Band bottom of a body-centred tetragonal array of quantum dots with space group I4/mmm

A particle in the infinite continuum has H = −∇²/(4π²) + V. The cell is spanned by perpendicular vectors of lengths 1, 1 and 0.8, with the extra translation (1/2, 1/2, 1/2). With centres in fractional coordinates, V = −1 in a ball of radius 0.23 centred at (0, 0, 0); and V = 0 elsewhere. Bound its least energy E₀.

Bounds are rounded outwards (lower ones down, upper ones up), and each term in a sum's upper bound is rounded up. Percentage widths come from the printed numbers.

The balls fill f = 2×(4π/3)×0.23³/0.8 ≈ 0.127413 of the cell. So ⟨V⟩ ≈ −0.127413, its variance is σ² ≈ 0.1112, and −1 ≤ E₀ ≤ −0.1274. Wave vectors are listed in the reciprocal basis, so exp(2πi G·r) is periodic for integers G = (h, j, l) with h + j + l even, and |G|² = h² + j² + 1.5625l². The ground state is periodic, and every wave but the constant has kinetic energy t = |G|² ≥ 2. Temple's bound is ⟨V⟩ − σ²/(2 − 1 − ⟨V⟩) ≥ −0.2261. Capping all those t at 2 lowers H to 2 + V minus 2 times the projector on the constant. So E is a lower bound if 2 + V − E is positive, with harmonic mean at least 2. At E = −0.2106 that mean is 1/(0.127413/1.2106 + 0.872587/2.2106) ≈ 2.00009.

The Fourier coefficients are V(G) = V f F S, where F = 3(sin x − x cos x)/x³ at x = 2π|G| × radius, and S is the mean of exp(−2πi G·r) over the centres. Let w sum |V(G)|² over a set of equivalent G, so that by Parseval the w total σ². Off the constant, H ≥ t − 1, so by the Schur complement any E below 1 with Σ w/(t − 1 − E) ≤ ⟨V⟩ − E is a lower bound. Try E = −0.1804, with F and w calculated from unrounded values:

G | count | t | x | F | S | w | w/(t − 0.8196) ≤
(1, 1, 0) | 4 | 2 | 2.04 | 0.640 | 1 | 0.02660 | 0.02254
(1, 0, 1) | 8 | 2.5625 | 2.31 | 0.558 | 1 | 0.04038 | 0.02317
(2, 0, 0) | 4 | 4 | 2.89 | 0.379 | 1 | 0.009315 | 0.00293
(0, 0, 2) | 2 | 6.25 | 3.61 | 0.176 | 1 | 0.00100 | 0.00019
(2, 1, 1) | 16 | 6.5625 | 3.70 | 0.154 | 1 | 0.006158 | 0.00108
(2, 2, 0) | 4 | 8 | 4.09 | 0.069 | 1 | 0.000313 | 0.00005
(1, 1, 2) | 8 | 8.25 | 4.15 | 0.057 | 1 | 0.000425 | 0.00006
(3, 1, 0) | 8 | 10 | 4.57 | −0.011 | 1 | 1.49×10⁻⁵ | 0.00001

The remaining 0.0270, or 24% of σ², has t ≥ 10.25 and adds at most 0.00287. The total, 0.05290, is under ⟨V⟩ − E ≥ 0.05298, so E₀ ≥ −0.1804, which beats −0.2106.

In real space, cut out a ball of radius 0.4 around each dot, with a free (Neumann) wall, which can only lower the energy. These don't overlap, and H ≥ 0 between them. At E = −0.2338 the radial solution sin(qr)/r has q ≈ 5.500, no node, and u′/u ≈ −2.611 at r = 0.23. The outer solution, with decay rate 3.038 and no slope at the wall, has the lower value −2.613 there. Joined, they make a positive u with Hu ≥ Eu, so E₀ ≥ −0.2338, which is no better than −0.1804.

Now keep all waves below t = Λ, and write [g] for a function's matrix in them. Schur's bound subtracts ([V²] − [V]²)/(Λ − 1 − E) from [V]. Capping the kinetic energy at Λ replaces [V] by [1/(Λ + V − E)]⁻¹ − Λ + E, since a positive g is at least [1/g]⁻¹. Either way, E is a lower bound if t plus that matrix has no eigenvalue below E.

waves | Λ | Ritz (upper) | Schur | capped | width/(⟨V⟩ − E₀) | time
1 | 2 | −0.127 | −0.219 | −0.211 | 197% | 2 ms
17 | 6.25 | −0.1665 | −0.1765 | −0.1755 | 21% | 3 ms
47 | 10 | −0.1691 | −0.1730 | −0.1729 | 8.9% | 8 ms
167 | 22.25 | −0.1699 | −0.1710 | −0.1710 | 2.6% | 41 ms
369 | 38.6 | −0.17001 | −0.17055 | −0.17055 | 1.3% | 0.2 s
995 | 72 | −0.17015 | −0.17035 | −0.17035 | 0.47% | 3.3 s

So −0.17035 ≤ E₀ ≤ −0.17015. The table's percentages take ⟨V⟩ − E₀ as 0.042737. From 167 waves on, the width falls about as Λ^−1.5. The Ritz state has kinetic energy 0.054, and 22% of its weight in the balls, which fill 13%.

Second-order perturbation theory has Σw/t ≈ 0.01330 + 0.01576 + 0.00233 + 0.00016 + 0.00094 + 0.00004 + 0.00005 + 1×10⁻⁶, plus at most 0.00264. Its energy, in [−0.1627, −0.1599], is provably too high.

At other strengths:

V scaled by | ⟨V⟩ | capped, one wave | E₀ from 369 waves
−1 | 0.1274 | 0.0874 | [0.10036, 0.10066]
0.25 | −0.0319 | −0.0357 | [−0.03409, −0.03405]
1 | −0.1274 | −0.2106 | [−0.17055, −0.17001]
4 | −0.5097 | −2.4211 | [−1.652, −1.639]